The one-dimensional soft-Coulomb model of Be

Four electrons on a continuous line repel by w(r) = 1/√(r² + 2.25), in atomic units. A nucleus of charge 4 attracts each with v(x) = −4/√(x² + 2.25). E is the lowest singlet.

Bounds, including those on v, orbital energies and Onsager's cost, are rounded outwards (lower ones down, upper ones up). Gaps and the percentage recovered come from the printed numbers.

Cutting the line at ±16 with Neumann conditions can only lower E, and v ≥ −0.249 outside. With one, two, three or four electrons out there, their repulsion dropped and the rest bounded as below, the energy is at least −4.543 − 0.249 = −4.792, −3.885 − 2 × 0.249 = −4.383, −2.220 − 3 × 0.249 = −2.967 or −4 × 0.249 = −0.996. So a lower bound for |x| < 16 holds on the whole line, up to −4.792.

At the nucleus, v(0) = −8/3. Inside the cuts, orbitals 1 to 6 have energies of at least −2.220, −1.503, −1.062, −0.780, −0.593, −0.464. Dropping w gives E ≥ −2 × 2.220 − 2 × 1.503 = −7.446.

Onsager: w is positive definite, so the four electrons with countercharge 2.7 at 0 have energy ≥ 0, self-terms included. In place of their repulsion, v becomes −1.3/√(x² + 2.25), at a cost of ½(4 + 2.7²)w(0) ≤ 3.764. The new levels inside the cuts give E ≥ −2 × 0.641 − 2 × 0.331 − 3.764 = −5.708, recovering 66% of w's effect (about 2.63).

A preliminary trial state gives E ≤ −4.81. Bazley's inequality w ≥ P[P(w + c)⁻¹P]⁻¹P − c holds for any projection P and shift c > 0. If P keeps the orbital products with energy under the cutoff −4.81 + 6c, all others stay at or above −4.81, and a finite matrix gives the bound. Projected singly, the pairs in the orbitals (1,1,2,2), even or odd under exchange, would trade means for harmonic means:
pair | number | ⟨w⟩ | 1/⟨1/(w + 0.02)⟩ − 0.02
(1,1) even | 1 | 0.562 | 0.541
(1,2) odd | 3 | 0.473 − 0.057 ≈ 0.416 | 0.389
(1,2) even | 1 | 0.473 + 0.057 ≈ 0.530 | 0.497
(2,2) even | 1 | 0.446 | 0.386
First order is about −7.446 + 0.562 + 3 × 0.416 + 0.530 + 0.446 ≈ −4.660. The cutoff −4.69 keeps 149 singlets and gives −4.826. The best trial state's main configurations in the first eight orbitals have these uncertified weights.
orbitals | energy | in that matrix's lowest state | in the best trial state
(1,1,2,2) | −2 × 2.220 − 2 × 1.503 = −7.446 | 0.7054 | 0.7024
(1,1,2,4) | −2 × 2.220 − 1.503 − 0.780 = −6.723 | 0.2294 | 0.2305
(1,1,3,3) | −2 × 2.220 − 2 × 1.062 = −6.564 | 0.0294 | 0.0293
(1,2,2,3) | −2.220 − 2 × 1.503 − 1.062 = −6.288 | 0.0213 | 0.0222
(1,1,4,4) | −2 × 2.220 − 2 × 0.780 = −6.000 | 0.0071 | 0.0075
(1,1,3,5) | −2 × 2.220 − 1.062 − 0.593 = −6.095 | 0.0025 | 0.0025
(1,1,2,6) | −2 × 2.220 − 1.503 − 0.464 = −6.407 | 0.0024 | 0.0022
all others | – | 0.0025 | 0.0034

Rayleigh–Ritz with walls at ±16 gives upper bounds, and gaps are relative to w's effect, 2.63.
c | cutoff | Neumann states | lower | upper | gap | time
0.02 | −4.69 | 149 | −4.8255 | −4.8183 | 0.27% | 0.099 s
0.15 | −3.91 | 430 | −4.8212 | −4.8190 | 0.084% | 0.20 s
0.3 | −3.01 | 1222 | −4.81996 | −4.81920 | 0.029% | 0.85 s
With fewer states, Neumann cuts at ±3 give −4.970 inside but only −6.288 outside, and walls there give −4.404. Neumann cuts at ±8 give −4.822 inside but only −5.034 outside, and walls there give −4.817. Altogether −4.81996 ≤ E ≤ −4.81920.

Heavier nuclei give:
nuclear charge | E
5 | [−6.85941, −6.85841]
6 | [−8.9853, −8.9840]
8 | [−13.39093, −13.39035]